Hydrogen in a lens-shaped cavity and an electric field

Hard paraboloids keep an electron to r + z < 8 and r − z < 8, with H = −½∇² − 1/r + 0.2z, in atomic units. Enclose E, the lowest level with L_z = 2, in the 3D continuum.

Bounds are rounded outwards (lower ones down, upper ones up), as are the least and greatest ratios before they are added. Gaps come from the printed numbers.

The cavity runs from z = −4 to 4, so the free atom gives E ≥ −1/18 − 0.8.

With ξ = r + z, η = r − z and ψ = (x + iy)² f(ξ)g(η), r(H − ε)ψ/ψ = α(ξ) + β(η) − 1, where
  αf = −ξf″ − 3f′ + (0.05ξ² − ½εξ)f,
  βg = −ηg″ − 3g′ + (−0.05η² − ½εη)g.
For positive f and g that vanish at the wall, min α + min β ≥ 1 proves E ≥ ε, and max α + max β ≤ 1 proves E ≤ ε, since (H − ε)ψ/ψ then has one sign (Barta). Put ξ = 8t in f and η = 8t in g, with derivatives in t from now on. When a quotient's numerator and denominator are expanded in t^j(1 − t)^(n − j), it is a weighted mean of the ratios of their coefficients.

At ε = 0.07:
  αf = −0.125t f″ − 0.375f′ − (0.28t − 3.2t²)f, and a finite α needs f″(1) = −3f′(1),
  f = (1 − t)(26 − 60t + 44t² + 13t³ − 40t⁴ + 24t⁵ − 5t⁶) = 26 − 86t + 104t² − 31t³ − 53t⁴ + 64t⁵ − 29t⁶ + 5t⁷,
  α = (32.25 − 79.03t + 86.375t² − 58.945t³ + 2.535t⁴ + 92.175t⁵ − 134.72t⁶ + 78.2t⁷ − 16t⁸)/(26 − 60t + 44t² + 13t³ − 40t⁴ + 24t⁵ − 5t⁶),
  with ratios 32.25/26 ≈ 1.2404, 178.97/148 ≈ 1.2093, 436.165/352 ≈ 1.2391, 605.675/473 ≈ 1.2805, 494.885/405 ≈ 1.2219, 280.315/230 ≈ 1.2188, 106.56/85 ≈ 1.2536, 23.74/19 ≈ 1.2495, 2.84/2 ≈ 1.4200.
  βg = −0.125t g″ − 0.375g′ − (0.28t + 3.2t²)g, and a finite β needs g″(1) = −3g′(1),
  g = (1 − t)(5 + 7t + 3t² + 8t³ − 26t⁴ + 11t⁵) = 5 + 2t − 4t² + 5t³ − 34t⁴ + 37t⁵ − 11t⁶,
  β = (−0.75 + 1.85t − 24.085t² + 72.635t³ − 77.84t⁴ − 18.32t⁵ + 80.12t⁶ − 35.2t⁷)/(5 + 7t + 3t² + 8t³ − 26t⁴ + 11t⁵),
  with ratios −0.75/5 ≈ −0.1500, −3.4/42 ≈ −0.0810, −28.735/150 ≈ −0.1916, −46.29/303 ≈ −0.1528, −17.4/351 ≈ −0.0496, −44.88/221 ≈ −0.2031, −14.075/68 ≈ −0.2070, −1.59/8 ≈ −0.1988.
Since 1.209 − 0.207 > 1, E ≥ 0.07.

At ε = 0.12:
  αf = −0.125t f″ − 0.375f′ − (0.48t − 3.2t²)f,
  f = (1 − t)(72 − 156t + 95t² + 65t³ − 125t⁴ + 68t⁵ − 13t⁶) = 72 − 228t + 251t² − 30t³ − 190t⁴ + 193t⁵ − 81t⁶ + 13t⁷,
  α = (85.5 − 200.06t + 196.03t² − 84.05t³ − 110.825t⁴ + 370.375t⁵ − 432.64t⁶ + 223.84t⁷ − 41.6t⁸)/(72 − 156t + 95t² + 65t³ − 125t⁴ + 68t⁵ − 13t⁶),
  with ratios 85.5/72 ≈ 1.1875, 483.94/420 ≈ 1.1522, 1189.61/1019 ≈ 1.1674, 1678.87/1391 ≈ 1.2070, 1392.275/1205 ≈ 1.1554, 793.075/690 ≈ 1.1494, 306.225/256 ≈ 1.1962, 65.895/57 ≈ 1.1561, 6.57/6 ≈ 1.0950.
  βg = −0.125t g″ − 0.375g′ − (0.48t + 3.2t²)g,
  g = (1 − t)(1 + 2t + t² + t³ − 4t⁴ + t⁶) = 1 + t − t² − 5t⁴ + 4t⁵ + t⁶ − t⁷,
  β = (−0.375 + 0.145t − 3.535t² + 8.745t³ − 5.555t⁴ − 9.155t⁵ + 12.8t⁶ − 0.48t⁷ − 3.2t⁸)/(1 + 2t + t² + t³ − 4t⁴ + t⁶),
  with ratios −0.375/1 ≈ −0.3750, −2.855/10 ≈ −0.2855, −13.02/43 ≈ −0.3028, −30.42/105 ≈ −0.2897, −36.03/156 ≈ −0.2310, −30.55/140 ≈ −0.2182, −21.025/72 ≈ −0.2920, −4.035/19 ≈ −0.2124, −0.61/2 ≈ −0.3050.
Since 1.207 − 0.212 < 1, E ≤ 0.12.

Polynomials fitted to flatten α and β do better, and are checked exactly. Numerical solutions guide the fits and each ε. The ranges are taken at ε ≈ E, and gaps are relative to the rise 0.151 above the free level. Degree 2 gave no enclosure.
degree | range of α | range of β | lower | upper | relative gap | seconds
3 | 0.74 | 0.87 | −0.33 | 0.31 | 4.2 | 0.1
4 | 0.17 | 0.38 | 0.00 | 0.19 | 1.3 | 0.1
6 | 0.028 | 0.022 | 0.088 | 0.103 | 0.099 | 0.1
8 | 4.3e-4 | 0.0018 | 0.09485 | 0.09552 | 0.0044 | 0.2
11 | 7.1e-7 | 8.4e-6 | 0.0951916 | 0.0951943 | 1.8e-5 | 0.2
15 | 9.5e-10 | 9.4e-10 | 0.09519296520 | 0.09519296576 | 3.7e-9 | 0.2
α and β approach the separation constants 1.204 and −0.204 (uncertified).

Varying the coefficient of z:
coefficient of z | lower | upper
−0.2 | 0.095192 | 0.095193
0 | 0.190195 | 0.190196
0.2 | 0.095192 | 0.095193
0.4 | −0.150798 | −0.150797
E is concave in that coefficient, so at 0.2 the chords give −1.23 ≤ ⟨z⟩ ≤ −0.47.